Elementary eigenfunctions of BeLi⁶⁺ at E = −1/2

An electron in ℝ³ has H = −½Δ − 4/r_A − 3/r_B in atomic units, with A and B fixed R apart. In ξ = (r_A+r_B)/R and η = (r_B−r_A)/R, some eigenfunctions are an exponential times a polynomial. At which distances does that happen for axial angular momentum 0 and energy −1/2? Which levels are these, and what bounds follow at other R?

Bounds are rounded outwards (lower ones down, upper ones up). Slacks come from the printed bounds.

Put p = (1/2)R and ψ = f(ξ)g(η). Then 2r_Ar_B(H + 1/2) acts on fg as X + Y, where
X = −(ξ²−1)∂² − 2ξ∂ + p²(ξ²−1) − 14pξ and Y = −(1−η²)∂² + 2η∂ + p²(1−η²) − 2pη,
the last coefficients being R times the charges' sum 7 and difference 1. A solution needs Xf = αf and Yg = −αg. With s = ξ − 1, X acts as follows on the powers of s that multiply e^(−ps):
1 → −12p − 12ps,
s → −2 + (−8p − 2)s − 10ps²,
s² → −8s + (−4p − 6)s² − 8ps³,
s³ → −18s² − 12s³ − 6ps⁴,
s⁴ → −32s³ + (4p − 20)s⁴ − 4ps⁵,
s⁵ → −50s⁴ + (8p − 30)s⁵ − 2ps⁶,
s⁶ → −72s⁵ + (12p − 42)s⁶.
So it keeps polynomials of degree 6. In w = −η − 1, −Y has the same form, and keeps those of degree 0:
1 → 0.

The constant forces α = 0. The leading minors of minus the 7×7 tridiagonal matrix are
12p,
96p²,
384p³ − 384p²,
−9216p³ − 4608p²,
−36864p⁴ − 92160p³ − 92160p²,
294912p⁵ + 1474560p⁴ − 1105920p³ − 2764800p²,
−3538944p⁶ + 88473600p⁴ − 116121600p².
The last vanishes, for p ≠ 0, exactly when 16p⁴ − 400p² + 525 = 0. That has 2 positive roots. The zeros of f on ξ > 1 and of g on |η| < 1 then say which level it is, by Sturm's theorem, and it is named after its united-atom limit.

p ≈ 1.179, R₀ in [2.3577, 2.3578], α = 0: f ≈ (ξ+0.83)(ξ−1.18)(ξ−1.89)(ξ−3.10)(ξ−4.89)(ξ−7.58)e^(−pξ) has 5 nodes and g ≈ e^(pη) has no node, so this is 6sσ.
p ≈ 4.859, R₀ in [9.718, 9.7181], α = 0: f ≈ (ξ+0.96)(ξ+0.75)(ξ−1.04)(ξ−1.23)(ξ−1.58)(ξ−2.18)e^(−pξ) has 4 nodes and g ≈ e^(pη) has no node, so this is 5sσ.

By the virial theorem the product RE falls along a level as R grows. So (−1/2)R₀/R is a lower bound at every R < R₀, and an upper bound at every R > R₀. Here it is beside enclosures from long Laguerre and Legendre series with proved tails, the slack being its distance from their nearer end:
level | R | bound | enclosure | slack/(−E)
6sσ | 2.2 | E ≥ −0.5359 | [−0.5062, −0.5061] | 5.9%
6sσ | 2.5 | E ≤ −0.4715 | [−0.4948, −0.4947] | 4.7%
5sσ | 9 | E ≥ −0.5399 | [−0.5087, −0.5086] | 6.1%
5sσ | 10 | E ≤ −0.4859 | [−0.4969, −0.4968] | 2.2%